Weighted cluster bounds for the extended Hubbard model on the Shastry–Sutherland lattice at n = 1

Spin-½ electrons move on an infinite two-dimensional lattice with sites A, B, C and D in each cell. Each cell's bonds, with the far end's cell offset in brackets, are of two types:
  α (sides): A–B, A–C, B–D, C–D, B–A(1,0), D–C(1,0), C–A(0,1), D–B(0,1), with t = 1
  β (dimers): A–D, B–C(1,−1), with t = 1.5
Each site has five bonds.

  H = Σ_bonds [−t T_ij + V q_i q_j] + Σ_sites (U/2) q_i²,

with T_ij = Σ_σ (c†_iσ c_jσ + h.c.) and q_i = n_i − 1. Here V = 1.5 and U = 4. There is n = 1 electron per site, and e is the ground-state energy per site. How well do clusters of 2 to 8 sites bound e from below?

Bounds are rounded outwards (lower ones down, upper ones up), and levels are rounded down unless marked “about”. Unless stated otherwise, gaps and percentages come from the printed numbers.

Single bonds. Sharing each site's terms equally among its bonds writes H as a sum of two-site operators h.
  α, 8 per cell: h = −T_12 + 1.5 q_1 q_2 + 0.4(q_1² + q_2²). Its covalent and even ionic singlets form [[0, −2], [−2, −0.7]]. With N = 0 to 4 electrons the lowest levels are 2.3, −0.6, −0.35 − 0.05√1649 ≥ −2.3804, −0.6 and 2.3.
  β, 2 per cell: h = −1.5 T_12 + 1.5 q_1 q_2 + 0.4(q_1² + q_2²). Its covalent and even ionic singlets form [[0, −3], [−3, −0.7]]. The levels are 2.3, −1.1, −3.3704, −1.1 and 2.3.
The minima add, so e ≥ [8 × (−2.3804) + 2 × (−3.3704)]/4 = −6.4460.

Upper bounds come from trial states. Uncorrelated sites, filled at random so as to minimize just the on-site terms, have energy 0. A Hartree–Fock state with no appreciable local spins and about equal densities on all sites gives e ≤ −1.4444. Separate strips holding 13/15 of the bonds, in matrix-product states of bond dimension 120, give e ≤ −1.4214. A gap is the distance from a lower bound to −1.4444, relative to the energy 1.4444 gained over the uncorrelated sites.

Anderson's clusters. Averaging a ground state over the lattice's symmetries keeps its energy and gives equivalent terms equal means. All sites are equivalent. So if a cluster operator h has the same total coefficient, for each type of term, as one cell of H − μ Σ q_i, then 4e = ⟨h⟩, which is at least the lowest level λ of h over all sectors of particle number and Sᶻ. Each bound has its own best μ, and a cluster's means refer to a mixture of the lowest states of h with the right density. The table gives the lower bound on e when each total is shared equally, and when the shares are optimized. Sites are named by position, so B10 is site B of cell (1,0).
row | sites | shape | bonds | largest sector | equal weights | optimized | gap | seconds
(a) | A00 B00 D00 | triangle | 2α 1β | 9 | −2.9598 | −2.7492 | 90% | <0.1
(b) | A00 B00 C00 D00 | two triangles | 4α 1β | 36 | −2.6090 | −2.2193 | 54% | <0.1
(c) | A00 B00 D00 B01 C10 | two triangles | 4α 2β | 100 | −2.6851 | −2.3371 | 62% | 0.2
(d) | A00 B00 C00 D00 B01 | two triangles, one dangling site | 5α 1β | 100 | −2.4261 | −2.1355 | 48% | 0.2
(e) | A00 B00 C00 D00 B01 C10 | three triangles | 6α 2β | 400 | −2.4978 | −1.9954 | 38% | 0.5
(f) | A01 B01 D01 B02 C10 A11 C11 | three triangles, 4-ring | 7α 3β | 1225 | −2.3952 | −2.1741 | 51% | 2
(g) | B01 C10 A11 B11 C11 D11 B12 | three triangles, one dangling site | 7α 2β | 1225 | −2.4088 | −1.9571 | 35% | 2
(h) | A01 B01 D01 B02 C10 A11 C11 D11 | four triangles, 4-ring | 8α 4β | 4900 | −2.3945 | −2.1307 | 48% | 7
(i) | B01 C10 A11 B11 C11 D11 B12 C21 | four triangles | 8α 3β | 4900 | −2.3768 | −1.8876 | 31% | 4
With equal weights (c) and (e) each lose to some smaller cluster. Optimized, (b) with 4 sites beats every equal-weight row. At equal size, optimized (g) beats (f) and (i) beats (h) despite having fewer bonds.

Number the sites as listed, from 1. Row (a) has bonds α 12 23, β 13. Its optimized weights, at μ = 1.87, round to
  h = −8(T_12 + T_23)/2 − 3 T_13 + 1.29(q_1² + q_3²)/2 + 6.71 q_2² + 12(q_1 q_2 + q_2 q_3)/2 + 3 q_1 q_3 − 3.97(q_1 + q_3)/2 − 3.51 q_2.
With 0, 1, 2, … electrons the lowest levels are about 30.48, 5.24, −10.975, −10.997, −9.69, −2.14, 15.52. The proved minimum gives e ≥ −10.9968/4 = −2.7492.

Row (d) has bonds α 12 13 24 34 45, β 14. Its optimized weights, at μ = 1.21, round to
  h = −2.89(T_12 + T_13)/2 − 4.08(T_24 + T_34)/2 − 1.03 T_45 − 3 T_14 + 1.42 q_1² + 2.38(q_2² + q_3²)/2 + 4.04 q_4² + 0.16 q_5² + 3.18(q_1 q_2 + q_1 q_3)/2 + 7.12(q_2 q_4 + q_3 q_4)/2 + 1.7 q_4 q_5 + 3 q_1 q_4 − 2.1 q_1 − 1.14(q_2 + q_3)/2 − 2.07 q_4 + 0.47 q_5.
The levels are about 27.84, 7.99, −5.89, −8.538, −8.540, −8.542, −8.544, −7.91, −5.94, 2.82, 18.16. The proved minimum gives e ≥ −8.5445/4 ≥ −2.1362. A separate certificate, not shown, has less rounded coefficients, and its own minimum over all particle numbers gives −2.1355.

Row (e) has bonds α 12 13 24 34 45 46, β 14 56. Its optimized weights, at μ = 0.47, round to
  h = −1.27(T_12 + T_13)/2 − 4.39(T_24 + T_34)/2 − 2.34(T_45 + T_46)/2 − 3.12 T_14 + 0.12 T_56 + 0.74 q_1² + 0.97(q_2² + q_3²)/2 + 4.87 q_4² + 1.42(q_5² + q_6²)/2 + 1.4(q_1 q_2 + q_1 q_3)/2 + 3(q_2 q_4 + q_3 q_4)/2 + 7.6(q_4 q_5 + q_4 q_6)/2 + 1.61 q_1 q_4 + 1.39 q_5 q_6 − 0.93 q_1 − 0.27(q_2 + q_3)/2 − 1.02 q_4 + 0.34(q_5 + q_6)/2.
The levels are about 24.88, 5.28, −6.75, −7.67, −7.976, −7.979, −7.983, −7.984, −7.59, −7.17, −6.27, 3.59, 21.12. The proved minimum gives e ≥ −7.9841/4 ≥ −1.9961. A separate certificate with less rounded coefficients gives −1.9954.

Row (i) has bonds α 13 23 34 35 46 56 67 68, β 12 36 78. In its certificate, at μ = 0.76, h is the sum over rows of the coefficient times the average of the operators.
operators | equal share | mean at equal shares (uncertified) | optimized coefficient, rounded
T_ij on α bonds, total −8:
  T_13, T_23, T_67, T_68 | 1/2 | 0.74 | −2.49
  T_34, T_35, T_46, T_56 | 1/2 | 0.91 | −5.51
T_ij on β bonds, total −3:
  T_12, T_78 | 2/3 | 1.77 | −0.04
  T_36 | 1/3 | 0.71 | −2.96
q_i², total 8:
  q_1², q_2², q_7², q_8² | 1/2 | 0.42 | 1.41
  q_3², q_6² | 1/4 | 0.58 | 5.69
  q_4², q_5² | 1/4 | 0.64 | 0.9
q_i q_j on α bonds, total 12:
  q_1 q_3, q_2 q_3, q_6 q_7, q_6 q_8 | 1/2 | −0.03 | 8.06
  q_3 q_4, q_3 q_5, q_4 q_6, q_5 q_6 | 1/2 | −0.35 | 3.94
q_i q_j on β bonds, total 3:
  q_1 q_2, q_7 q_8 | 2/3 | −0.31 | 1.35
  q_3 q_6 | 1/3 | 0.11 | 1.65
q_i, total −3.04:
  q_1, q_2, q_7, q_8 | 1/2 | −0.10 | −0.17
  q_3, q_6 | 1/4 | −0.39 | −2.79
  q_4, q_5 | 1/4 | 0.59 | −0.08
The levels are about 26.04, 10.55, −1.85, −5.84, −7.540, −7.543, −7.49, −7.546, −7.530, −7.555, −7.557, −7.26, −6.88, −4.52, −1.09, 7.82, 19.96. The proved minimum gives e ≥ −7.5569/4 ≥ −1.8893. A separate certificate with less rounded coefficients gives −1.8876. Equal weights let ⟨T_12⟩ exceed ⟨T_36⟩ by 1.06, and the optimum brings both to about 1.11.

Reweighting (i) gains 0.4892, or 52% of its gap at equal weights. By the unrounded bounds of separate runs, reweighting only T_ij gives 63% of that gain, only q_i gives 45%, only q_i q_j gives 37% and only q_i² gives 12%. Reweighting all but T_ij gives 70%, all but q_i gives 92%, all but q_i q_j gives 96% and all but q_i² gives 80%.

The gap 0.4432 of (i) splits among the terms of H by the difference of their uncertified means:
term | coefficient per site | mean in the bound | in the best trial state | part of the gap
T_ij on α bonds | −2 | 0.7443 | 0.5882 | 0.312
T_ij on β bonds | −0.75 | 1.1127 | 1.3044 | −0.144
q_i² | 2 | 0.4483 | 0.5001 | 0.104
q_i q_j on α bonds | 3 | −0.1221 | −0.0435 | 0.236
q_i q_j on β bonds | 0.75 | −0.1263 | −0.2125 | −0.065

Result: −1.8876 ≤ e ≤ −1.4444, a gap of 31%. The lower bound comes from the separate certificate for row (i).